The terms of spin 1/2 of g¹¹ with Coulomb repulsion in a trap: a test of Hund's first rule by pair counting

Eleven electrons occupy the 18 states of one l = 4 shell, without spin–orbit coupling. With n_λ the number of pairs of orbital angular momentum λ,
H = 100 n₀ + 37 n₁ + 25 n₂ − 2 n₃ − 5 n₄ − 21 n₅ − 14 n₆ − 21 n₇ + 26 n₈,
scaled and rounded from Coulomb repulsion between nodeless oscillator orbitals, less its monopole part. Bound E, the lowest of the 400 terms of spin 1/2, and compare it with the term that Hund's rules pick.

Bounds are rounded outwards (lower ones down, upper ones up), and the certificate's collected terms down. Gaps and percentages come from the printed numbers.

Hund's term ⁸K occurs once and contains the determinant with m = 4, …, −4 up and m = 4, 3 down. That has n₀ = 2/9, n₁ = 11/3, n₂ = 10/9, n₃ = 77/9, n₄ = 2, n₅ = 121/9, n₆ = 26/9, n₇ = 58/3 and n₈ = 34/9, so E(⁸K) = −472. Likewise m = 4, 3, 2, 1, 0, −1 up and m = 4, 3, 2, 1, 0 down is a ²Y state with n₀ = 2/9, n₁ = 2, n₂ = 10/9, n₃ = 179/33, n₄ ≈ 2.59, n₅ = 425/39, n₆ = 481/99, n₇ ≈ 19.18 and n₈ ≈ 8.71, so, from the unrounded numbers, E ≤ −372.8.

Minimizing ⟨H⟩ over mean n_λ ≥ 0, under conditions that every state obeys, bounds E from below. Of the 55 pairs, spin 1/2 makes Y = n₁ + n₃ + n₅ + n₇ = S(S + 1)/2 + 3·11·9/8 = 75/2 triplets. So E ≥ −1032.5, at n₅ = 75/2 and n₆ = 35/2. The squares of the charge and spin multipoles of rank k ≤ 8 can't be negative: G_k = 11 + 2 Σ R_k n_λ ≥ 0 and G′_k = 33 + 2 (Σ_(λ odd) − 3 Σ_(λ even)) R_k n_λ ≥ 0, with the 6j symbol R_k = 9(−1)^λ{4 4 λ; 4 4 k}. The seven holes form pairs too. In a channel of w = 2λ + 1 (singlet) or 3(2λ + 1) (triplet) states, reordering the operators counts h_λ = n_λ + w(1 − 2·11/18) ≥ 0 of them, so n₀ ≥ 2/9, n₁ ≥ 2, n₂ ≥ 10/9, n₃ ≥ 14/3, n₄ ≥ 2, n₅ ≥ 22/3, n₆ ≥ 26/9, n₇ ≥ 10 and n₈ ≥ 34/9. With v particles unpaired (the seniority), the quasi-spin Casimir gives n₀ = (11 − v)(9 − v)/36. The levels divide into 1 with v = 1, 19 with v = 3, 116 with v = 5 and 264 with v = 7, so n₀ ≤ 20/9.

Each step imposes the violated condition that raises the bound most. Only the closest runners-up are named, and bounds come from the unrounded minima.
1. G₂ = 11 + (1540 n₀ + 1309 n₁ + 883 n₂ + 334 n₃ − 230 n₄ − 665 n₅ − 791 n₆ − 392 n₇ + 784 n₈)/770 is −39.4 there. Imposing G₂ ≥ 0 gives E ≥ −606.7, at n₃ ≈ 14.13, n₄ = 35/2 and n₇ ≈ 23.37. In its place, n₈ ≥ 34/9 would give −881.4, n₁ ≥ 2 would give −916.5 and n₃ ≥ 14/3 would give −943.9.
2. G₄ = 11 + (2002 n₀ + 1001 n₁ − 299 n₂ − 949 n₃ − 467 n₄ + 581 n₅ + 721 n₆ − 784 n₇ + 196 n₈)/1001 is −28.9 there. Imposing G₄ ≥ 0 gives E ≥ −469.4, at n₂ = 361/25, n₅ ≈ 15.02, n₆ = 153/50 and n₇ ≈ 22.48. In its place, n₅ ≥ 22/3 would give −554.3, n₁ ≥ 2 would give −579.7 and G′₃ (which was −34) would give −581.1.
3. Imposing n₀ ≥ 2/9 gives E ≥ −459.3, at n₀ = 2/9, n₂ ≈ 14.05, n₅ ≈ 14.52, n₆ ≈ 3.23 and n₇ ≈ 22.98. In its place, G₆ (which was −18) would give −460.9.
4. G₆ = 11 + (2860 n₀ − 143 n₁ − 1469 n₂ + 442 n₃ + 1030 n₄ − 1205 n₅ + 601 n₆ − 152 n₇ + 16 n₈)/1430 is −16.3 there. Imposing G₆ ≥ 0 gives E ≥ −451.4, at n₀ = 2/9, n₂ ≈ 7.99, n₃ ≈ 12.86, n₅ ≈ 11.54, n₆ ≈ 9.29 and n₇ ≈ 13.10. In its place, n₁ ≥ 2 would give −452.5.
5. Imposing n₁ ≥ 2 gives E ≥ −448.3, at n₀ = 2/9, n₁ = 2, n₂ ≈ 7.99, n₃ ≈ 6.92, n₅ ≈ 8.21, n₆ ≈ 9.29 and n₇ ≈ 20.37. In its place, n₈ ≥ 34/9 would give −450.0.
6. G′₅ = 33 + (1716 n₀ − 143 n₁ − 741 n₂ + 182 n₃ + 498 n₄ − 169 n₅ − 723 n₆ − 104 n₇ − 48 n₈)/286 is −18.7 there. Imposing G′₅ ≥ 0 gives E ≥ −446.5, at n₀ = 2/9, n₁ = 2, n₂ ≈ 7.14, n₃ ≈ 6.56, n₄ ≈ 4.63, n₅ ≈ 11.56, n₆ ≈ 5.51 and n₇ ≈ 17.38. In its place, G₃ (which was −11) would give −446.6.
7. Imposing n₈ ≥ 34/9 gives E ≥ −445.6, at n₀ = 2/9, n₁ = 2, n₂ ≈ 5.43, n₃ ≈ 2.77, n₄ ≈ 3.33, n₅ ≈ 10.15, n₆ ≈ 4.74, n₇ ≈ 22.58 and n₈ = 34/9. In its place, G₁ (which was −11) would give −446.1.
8. G₃ = 11 − (770 n₀ + 539 n₁ + 167 n₂ − 191 n₃ − 365 n₄ − 245 n₅ + 119 n₆ + 392 n₇ − 196 n₈)/385 is −6.14 there. Imposing G₃ ≥ 0 gives E ≥ −444.7, at n₀ = 2/9, n₁ = 2, n₂ ≈ 4.96, n₃ ≈ 2.57, n₄ ≈ 5.93, n₅ ≈ 12.03, n₆ ≈ 2.61, n₇ ≈ 20.90 and n₈ = 34/9. In its place, n₃ ≥ 14/3 would give −444.7.
9. Imposing n₃ ≥ 14/3 gives E ≥ −443.8, at n₀ = 2/9, n₁ = 2, n₂ ≈ 4.19, n₃ = 14/3, n₄ ≈ 4.91, n₅ ≈ 10.83, n₆ ≈ 4.40, n₇ ≈ 20.00 and n₈ = 34/9. In its place, n₆ ≥ 26/9 would give −444.5.
Now all 26 hold. For a certificate, subtract the conditions with rounded multipliers, collect terms, and give all 55 pairs the lowest coefficient:
H ≥ H − 20.33 G₂ − 5.078 G₄ − 46.25 h₀ − 4.102 h₁ − 0.9413 h₈ − 0.1712 G₃ − 0.4105 h₃ + 9.778 (Y − 75/2)
≥ −624.093 + 3.276 n₀ + 3.276 n₁ + 3.277 n₂ + 3.278 n₃ + 3.279 n₄ + 3.279 n₅ + 3.279 n₆ + 3.279 n₇ + 3.277 n₈
≥ −624.093 + 55·3.276 ≥ −444.0. The unrounded certificate, which isn't printed, proves the stronger −443.8.

The best S = 1/2 vector in 728 determinants, with n_λ ≈ 0.42, 2.54, 2.34, 6.01, 4.13, 10.97, 5.41, 17.98, 5.20, gives E ≤ −387.2. Its excess of 56.8 over −444.0 comes from the certificate's terms (multiplier times value in the unrounded state), led by 20.33·1.31 for G₂ (47%), 5.078·3.25 for G₄ (29%), 46.25·0.193 for h₀ (16%), 4.102·0.537 for h₁ (4%) and 0.9413·1.43 for h₈ (2%). The linear program (4 ms) leaves a gap of 67% of 84.8, that vector's distance to ⁸K. For O cubic in the fermion operators, O†O + OO† ≥ 0 has no three-body part. These T1 and T2 conditions (0.1 s) raise the bound to −416.3 (gap 34%).
So 55.7 ≤ E − E(⁸K) ≤ 84.8, with the lower bound from the run with T1 and T2, whose own certificate isn't printed. The terms of spin 1/2 obey Hund's first rule, as is proved from step 2 on.

Lower and upper bounds on the lowest term of each spin, measured from ⁸K:
S | how many | linear program | + T1, T2 | at most
7/2 | 4 | −39.8 | −27.1 | 0.0
5/2 | 58 | −10.1 | 8.4 | 34.1
3/2 | 266 | 13.5 | 37.0 | 66.0
1/2 | 400 | 28.2 | 55.7 | 84.8
The ground state has S = 7/2, and a change of spin costs at least 8.4.